Electron capture from He⁺ (n = 1) into Cl¹⁶⁺ (n = 6)

An electron in ℝ³ has H = −½Δ − 17/r_A − 2/r_B in atomic units, with A and B fixed R apart. In ξ = (r_A+r_B)/R and η = (r_B−r_A)/R, the level 6hσ of ClHe¹⁸⁺ has axial angular momentum m = 0, no node in ξ and 5 nodes in η, and 7iσ has one more in η (the names are those of the united atom). How close do their energies E come for 5 ≤ R ≤ 8?

Bounds are rounded outwards (lower ones down, upper ones up). Percentages and the tables' bounds on the gap come from the printed numbers.

A's n = 6 parabolic state with n₁ = 0, n₂ = 5 has E ≈ −289/72 − 2/R − 90/(17R²) − 14.33/R³, and B's n = 1 state with n₂ = 0 has E ≈ −2 − 17/R. To order 1/R these uncertified curves meet at 15/(145/72) = 7.45, and with all their terms at 6.92. Their combinations have 5 + 0 = 5 or 6 nodes in η.

With E = −2p²/R², 2r_Ar_B(H−E) is the sum of X = −∂(ξ²−1)∂ + p²(ξ²−1) − 19Rξ on ξ > 1 and Y = −∂(1−η²)∂ + p²(1−η²) − 15Rη on |η| < 1. Both levels use X's lowest eigenvalue α, with Y's sixth or seventh β. Those never coincide, so 6hσ and 7iσ can't cross. As α + β grows with p and vanishes at a level, the level is above a trial energy exactly when α + β > 0 there. On Laguerre and Legendre series, X and Y are diagonal plus a sum of squares. Dropping the squares beyond a cut gives exact floors under α and β, and zeroing the coefficients beyond it gives ceilings.
At R = 6.9 and p = 10.35, 6hσ has α ≤ −116.6 and β ≤ 116.5, so α + β ≤ −0.1, and 7iσ has α ≥ −116.7 and β ≥ 117.0, so α + β ≥ 0.3. In Y, 107.1(1−η²) − 103.5η crests at η = −0.48 with the value 132.1, 15.7 above 6hσ's β ≈ 116.4, so the electron has to tunnel from B to A.

At 6.9, cuts at N Laguerre and L Legendre terms give:
N | L | 6hσ | 7iσ | apart by at least | time
2 | 12 | [−9.43, −4.48] | [−8.53, −3.92] | overlap | 20 ms
2 | 14 | [−6.61, −4.48] | [−4.73, −4.27] | overlap | 20 ms
2 | 16 | [−4.69, −4.49] | [−4.60, −4.43] | overlap | 20 ms
3 | 18 | [−4.5209, −4.5116] | [−4.4693, −4.4630] | 0.0423 | 20 ms
3 | 20 | [−4.5137, −4.5130] | [−4.4649, −4.4640] | 0.0481 | 20 ms
4 | 23 | [−4.5131, −4.5130] | [−4.4642, −4.4641] | 0.0488 | 20 ms

From 5 to 8 the two trade places. The last column has each one's probability (uncertified) of being on B's side of the crest in Y's potential.
R | 6hσ | 7iσ | gap ≤ | on B
5 | [−5.48, −5.47] | [−4.74, −4.73] | 0.75 | 0.87, 0.15
6.5 | [−4.66, −4.65] | [−4.53, −4.52] | 0.14 | 0.86, 0.13
6.8 | [−4.542, −4.541] | [−4.485, −4.484] | 0.058 | 0.62, 0.37
6.9 | [−4.51308, −4.51307] | [−4.46416, −4.46415] | 0.0490 | 0.39, 0.60
7.1 | [−4.477, −4.476] | [−4.408, −4.407] | 0.070 | 0.07, 0.92
7.5 | [−4.44, −4.43] | [−4.29, −4.28] | 0.16 | 0.01, 0.99
8 | [−4.40, −4.39] | [−4.14, −4.13] | 0.27 | <0.01, >0.99

A table says nothing between its rows, but the product RE falls as R grows, by the virial theorem. So on a stretch [x, y] the gap is at least (y × 7iσ's floor at y − x × 6hσ's ceiling at x)/y. For instance,
on [7.63, 8], (7.63×4.42 − 8×4.14)/8 ≥ 0.0755;
on [7.39, 7.63], (7.39×4.44 − 7.63×4.25)/7.63 ≥ 0.0503;
on [7.24, 7.39], (7.24×4.458 − 7.39×4.315)/7.39 ≥ 0.0525;
on [6.932, 6.969], (6.932×4.505 − 6.969×4.447)/6.969 ≥ 0.0340;
on [6.896, 6.932], (6.896×4.514 − 6.932×4.457)/6.932 ≥ 0.0335;
on [6.859, 6.896], (6.859×4.523 − 6.896×4.466)/6.896 ≥ 0.0327;
on [5.31, 5.97], (5.31×5.27 − 5.97×4.61)/5.97 ≥ 0.0773;
on [5, 5.31], (5×5.47 − 5.31×4.71)/5.31 ≥ 0.440.
18 stretches prove a gap of at least 0.0300, 37 stretches (0.8 s) prove 0.0450, and 74 stretches (1.5 s) prove 0.0480. So the least gap is in [0.0480, 0.0490], which fixes it to 2.1%; its top end is 2.5% of He⁺'s n = 1 binding energy.

The slopes of the two series differ by 15/R² − 10.6/R³ − 43.0/R⁴ = 0.264 at R = 6.90. With that, Landau–Zener theory (no bound) gives even odds of capture in one passage at the radial speed π(0.0490)²/(2 ln 2 × 0.264) = 0.021.